Casimir bounds for Fe₄ as a triangle with a dangling site

Sites 1, 2 are Fe²⁺ (s = 2); sites 3, 4 are Fe³⁺ (s = 5/2). H = Σ J Sᵢ·Sⱼ over 4 bonds (model values, cm⁻¹):
J = 20 on 3–4
J = 6 on 1–3, 2–3
J = 2 on 1–2
Bound E₀, the lowest of its 900 energies, by splitting H into solvable pieces.

Bounds are rounded outwards (lower ones down, upper ones up). Gaps, the slack and its shares come from the printed numbers.

If H is a sum of pieces, E₀ is at least the sum of their lowest eigenvalues. S(A) sums the spins on the sites A, so S(A)² = Σ s(s+1) + 2Σ Sᵢ·Sⱼ. Two such spins of sizes a and b, coupled to c (written a ⊗ b → c), have S(A)·S(B) = [c(c+1) − a(a+1) − b(b+1)]/2. Images are under (1 2).

Minimizing each bond, E₀ ≥ −2×2×(2 + 1) − 2×6×2×(5/2 + 1) − 20×(5/2)×(5/2 + 1) = −271. That would need S₃·S(1,2,4) = −2×7 − 8.75 = −22.75, below its minimum −18.75.

A star is a site with some of its neighbours. A linear program shares the couplings among stars:
  6 S₃·S(1,4) ≥ −6×(5/2)×(9/2 + 1) = −82.5; likewise S₃·S(2,4)
  2 S₁·S₂ ≥ −2×2×(2 + 1) = −12
  8 S₃·S₄ ≥ −8×(5/2)×(5/2 + 1) = −70
Pairs in several pieces get their full J: 8 + 2×6 = 20 on 3–4 (and pairs equivalent by symmetry). So E₀ ≥ −2×82.5 − 12 − 70 = −247. No weights do better: ⟨Sᵢ·Sⱼ⟩ = −6 on 1–2; −5 on 1–3, 2–3; −8.75 on 3–4 obeys all such inequalities at this energy. But it makes S(1,2,3)² = 20.75 + 2×(−6 − 2×5) = −11.25, below its minimum 0.75.

Adding triangles:
  S(1,2,3)² ≥ (1/2)×(3/2) = 0.75
  4 S₃·S(1,4) ≥ −4×(5/2)×(9/2 + 1) = −55; likewise S₃·S(2,4)
  12 S₃·S₄ ≥ −12×(5/2)×(5/2 + 1) = −105
Pairs in several pieces get their full J: 4 + 2 = 6 on 1–3; 12 + 2×4 = 20 on 3–4 (and pairs equivalent by symmetry). Subtract the squares' s(s+1) terms, 2×6 + 1×8.75 = 20.75. So E₀ ≥ 0.75 − 2×55 − 105 − 20.75 = −235.

S(A)², S(B)² and S(A)·S(B) commute, so mixed pieces are solvable too, bonded or not:
  6 S₃·S(1,2,4) + S(1,2,4)² is least at 5/2 ⊗ 13/2 → 4: 6×(−18.75) + 48.75 = −63.75
  −2 S₁·S₄ ≥ −2×2×(5/2) = −10; likewise S₂·S₄
  14 S₃·S₄ ≥ −14×(5/2)×(5/2 + 1) = −122.5
Pairs in several pieces get their full J: 2 − 2 = 0 on 1–4; 14 + 6 = 20 on 3–4 (and pairs equivalent by symmetry). Subtract the squares' s(s+1) terms, 1×8.75 + 2×6 = 20.75. So E₀ ≥ −63.75 − 2×10 − 122.5 − 20.75 = −227.

Any state's mean energy bounds E₀ from above. A collinear state with 3 down frustrates 1–2 and gives −125 − 2×30 + 8 = −177. In a coupled state Sᵢ acts as gᵢS(A) (projection theorem), with g = 1 at first. Joining A to B adds the energy K times the product S(A)·S(B), where K = Σ J gᵢgⱼ over the bonds between them:
  Align S(1,2,4) to 13/2: g = 4/13 for s = 2 and 5/13 for s = 5/2, inner bonds 2×4 = 8.
  S(1,2,4) with S₃, 13/2 ⊗ 5/2 → 4: product (20 − 48.75 − 8.75)/2 = −18.75, K = 2×6×(4/13) + 20×(5/13) = 148/13, energy −2775/13.
So E₀ ≤ 8 − 2775/13 = −2671/13, with S = 4.

method | certified E₀ | relative gap to −212.64
4 bonds | ≥ −271.00 | 27%
+ 6 stars | ≥ −247.00 | 16%
+ 1 triangle | ≥ −235.00 | 11%
4 pieces as above | ≥ −227.00 | 6.8%
SDP, ⟨O†O⟩ ≥ 0 for O linear in the spins (4 moments, <0.1 s) | ≥ −249.95 | 18%
SDP, O quadratic (17 moments, <0.1 s) | ≥ −213.00 | 0.17%
collinear | ≤ −177.00 | 17%
coupled | ≤ −205.46 | 3.4%
diagonalization (blocks ≤ 20, <0.1 s) | −212.65 to −212.64 | 0

Uncertified ⟨Sᵢ·Sⱼ⟩, averaged over images, in the ground state (coupled state in brackets): 4.00 (4.00) on 1–2, −5.03 (−5.77) on 1–3, −8.01 (−7.21) on 3–4. The last split's slack, −212.64 + 227 = 14.36, divides among its pieces by how far their means in that state (from unrounded correlations) exceed their minima:
piece | mean | minimum | share with images
14 S₃·S₄ | −112.2 | −122.5 | 72%
6 S₃·S(1,2,4) + S(1,2,4)² | −61.05 | −63.75 | 19%
−2 S₁·S₄ | −9.33 | −10 | 9%

Diagonalization finds S = 4 for the ground state. It puts other total spins, led by 3, above −207.61, so at least 5.03 cm⁻¹ higher.